Free energy of the spin-½ Kitaev–Heisenberg model on the star (3.12.12) lattice at T = 12

The infinite star (3.12.12) lattice has sites A to F in each cell (x,y). With a bare letter meaning cell 0, the bonds of type 1 are the translates of A–B, C–D and E–F; those of type 2 are the translates of A–C, B–E(−1,0) and D–F; those of type 3 are the translates of A–F(0,−1), B–C and D–E. Each site has Pauli matrices X, Y, Z, and H is the sum of −5 XᵢXⱼ − YᵢYⱼ − ZᵢZⱼ over bonds of type 1, −XᵢXⱼ − 5 YᵢYⱼ − ZᵢZⱼ over bonds of type 2 and −XᵢXⱼ − YᵢYⱼ − 5 ZᵢZⱼ over bonds of type 3. Bound f = −T ln tr e^(−H/T) per site.

Bounds are rounded outwards (lower ones down, upper ones up). Gaps and their scale Δ come from the printed numbers, and Δ is rounded up.

Cover the lattice with copies of a tile of N sites. The product of their Gibbs states gives Nf ≤ −T ln tr e^(−H_tile/T) + ⟨cut bonds⟩ (Gibbs–Bogoliubov). For a lower bound, put bonds related by H's symmetries in one class, and divide each coupling in the tile by the share of its class that the tiles keep. H is then the mean of that tiling's symmetric images, and as f is concave in H, Nf is at least the scaled tile's free energy.

The tile 1 = A, 2 = B, 3 = C, 4 = D, 5 = E, 6 = F has the trace 2e^(1.80) + 2e^(1.70) + 2e^(1.69) + 2e^(1.60) + e^(1.56) + … ≈ 115.435, and the cut bonds average zero, so f ≤ −9.4974. Scaling 3–4 by 3 makes the trace 2e^(2.54) + 2e^(2.33) + 2e^(2.32) + 2e^(2.13) + e^(1.99) + … ≈ 186.68, so f ≥ −10.4588.

Now order the sites by y, then x, then letter. Give each a shield, a few earlier sites, and let h be its bonds to earlier sites. By strong subadditivity, f is at least the mean over sites of ⟨h⟩ − T[S(site and shield) − S(shield)]. Each term alone is at least −T ln λmax(R), where R is e^(−h/T) traced over the site.
A has the earlier neighbour F(0,−1), and R = 2.185. Its shield then grows by E(−1,0), F(1,−1), F(−1,0).
B has the earlier neighbours A, E(−1,0), and R has eigenvalues 2.240, 2.388 (×2), 2.493. Its shield then grows by F(1,−1), F(−1,0).
C has the earlier neighbours B, A, and R has eigenvalues 2.240, 2.388 (×2), 2.493. Its shield then grows by F(1,−1), F(−1,0).
D has the earlier neighbour C, and R = 2.185. Its shield then grows by F(1,−1), F(−1,0), F(2,−1).
E has the earlier neighbour D, and R = 2.185. Its shield then grows by F(1,−1), F(2,−1), F(−1,0).
F has the earlier neighbours E, D, and R has eigenvalues 2.240, 2.388 (×2), 2.493. Its shield then grows by F(−1,0), F(2,−1).
So −2 ln(2.185 × 2.493 × 2.493 × 2.185 × 2.185 × 2.493) gives f ≥ −10.18. The Markov entropy decomposition instead minimizes that mean over density matrices that agree wherever their images under H's symmetries overlap, with shields grown to k sites. Its gap to the best tiling's f ≤ −9.4974 is given relative to Δ = 1.55, the most that the best lower bound lets f lie below −T ln 2.
k | unknown averages | f ≥ | gap/Δ | time
1 | 7 | −9.8860 | 25% | 0.1 s
2 | 14 | −9.8742 | 24% | 0.1 s
3 | 162 | −9.8742 | 24% | 0.3 s
4 | 588 | −9.8658 | 24% | 1 s

These are some uncertified averages in the density matrices that attain those bounds, with a dash where none of them holds the sites.
average | k = 1 | k = 2 | k = 4
⟨XX⟩ on A, B | 0.350 | 0.350 | 0.348
⟨YY⟩ on A, B | 0.077 | 0.070 | 0.069
⟨XX⟩ on C, D | 0.381 | 0.382 | 0.375
⟨YY⟩ on C, D | 0.059 | 0.050 | 0.050
⟨XX⟩ on A, E(−1,0) | 0.144 | 0.024 | 0.024
⟨XX⟩ on F(0,−1), E(−1,0) | – | 0.002 | 0.002
⟨XX⟩ on D, F(1,−1) | – | 0.001 | 0.0002
⟨XX⟩ on C, F(1,−1) | – | 0.002 | 6×10⁻⁵

For comparison, the high-temperature series −T ln 2 − (81/4)T⁻¹ + (5/2)T⁻² + (3475/8)T⁻³ is no bound. It is set beside the bounds on f here.
T | k = 3 ≥ | tiles ≤ | series
48 | −33.691 | −33.596 | −33.688
24 | −17.460 | −17.272 | −17.444
12 | −9.875 | −9.497 | −9.737
6 | −6.797 | −6.067 | −5.453
3 | −5.793 | −4.626 | 7.536